A particle in a hexomino

A · B C
D E F ·

A to F are unit squares. Bound the lowest eigenvalue λ of the continuum −∇² in the lettered region, with ψ = 0 on its walls. Is the five-point finite-difference eigenvalue a bound here?

Bounds are rounded outwards (lower ones down, upper ones up). Gaps and percentages come from the printed bounds.

Enlarging the region lowers λ, so the enclosing 4×2 box gives λ ≥ π²(1/16 + 1/4) ≥ 3.084. Rounding it into a disc of the same area 6 also lowers it (Faber–Krahn), so λ ≥ 2.4048²π/6 ≥ 3.028. Along a wall-to-wall chord of length ℓ, the kinetic energy is at least π²/ℓ² per unit probability. Summed over the axis-parallel chords through a point, 1/ℓ² is 1/9 + 1/4 = 13/36 in D and F; 1/4 + 1/4 = 1/2 in B; 1/9 + 1 = 10/9 in E; 1/4 + 1 = 5/4 in A and C. So λ ≥ 13π²/36 ≥ 3.564.

The inscribed 3×1 rectangle DEF gives λ ≤ 10π²/9 ≤ 10.97. A better trial state mixes the normalized ground states of four rectangles, each extended by zero: u₁ on DEF (3×1, level 10.97), u₂ on AD (1×2, level 12.34), u₃ on BC (2×1, level 12.34) and u₄ on BF (1×2, level 12.34). Where they overlap, (∫uᵢuⱼ, ∫∇uᵢ·∇uⱼ) is (0.214, 0.767) for u₁u₂ and u₁u₄; (0.360, 1.78) for u₃u₄. These are rounded to the safe side, and ψ = 10u₁ + 5u₂ + 4u₃ + 7u₄ has ∫ψ² ≥ 261.52 and ∫|∇ψ|² ≤ 2491.36, so λ ≤ 9.527.

Hersch's method gives each shared edge its own number p, and adds p∫ψ² over that edge to the energy on one side and −p∫ψ² on the other, which changes nothing in total. Each square then separates into intervals with these Robin coefficients at their ends (∞ at walls), and λ is at least the lowest square's level. The table gives each interval's two coefficients and its ground state, with rounded constants and coordinates measured within the square, and adds up the exact levels, each rounded down.

square | x ends: ground state | y ends: ground state | level ≥
A | (∞, ∞): sin(πx) | (−1.7, ∞): sinh(1.55(1−y)) | 9.86 − 2.42 = 7.44
B | (∞, 1.7): sin(2.22x) | (−0.1, ∞): sin(1.50(1−y)) | 4.94 + 2.26 = 7.20
C | (−1.7, ∞): sinh(1.55(1−x)) | (∞, ∞): sin(πy) | −2.42 + 9.86 = 7.44
D | (∞, −0.1): sin(1.50x) | (∞, 1.7): sin(2.22y) | 2.26 + 4.94 = 7.20
E | (0.1, −1.5): cosh(1.61x + 0.062) | (∞, ∞): sin(πy) | −2.60 + 9.86 = 7.26
F | (1.5, ∞): sin(2.17(1−x)) | (∞, 0.1): sin(1.63y) | 4.72 + 2.66 = 7.38

Hence λ ≥ 7.20, set by B and D. Subdividing tightens this. Each row below uses the optimal p on its grid for the lower bound, and Rayleigh–Ritz with piecewise biquadratic functions for the upper one. Graded parts grow as 1:3:5:… from both ends.

parts per side | numbers p | functions | lower | upper | gap/upper | time
1 | 5 | 11 | 7.31 | 8.79 | 17% | 7 ms
2 equal | 34 | 69 | 7.82 | 8.64 | 9.5% | 10 ms
4 equal | 164 | 329 | 8.18 | 8.57 | 4.6% | 30 ms
8 equal | 712 | 1425 | 8.37 | 8.54 | 2.0% | 80 ms
8 graded | 712 | 1425 | 8.440 | 8.525 | 1.0% | 70 ms
16 graded | 2960 | 5921 | 8.497 | 8.522 | 0.29% | 0.4 s

The certificate's 7.20 closes 73% of the gap between the chords' 3.564 and the upper bound 8.522.

On a box, the five-point Laplacian always underestimates λ. On this region it gives, in floating point:

spacing | inner points | eigenvalue | verdict
1/2 | 11 | 8.273 | too low
1/3 | 34 | 8.615 | too high
1/4 | 69 | 8.664 | too high
1/6 | 175 | 8.650 | too high
1/8 | 329 | 8.625 | too high
1/12 | 781 | 8.592 | too high
1/16 | 1425 | 8.573 | too high
1/24 | 3289 | 8.554 | too high

It errs on both sides, so it is no bound of either kind.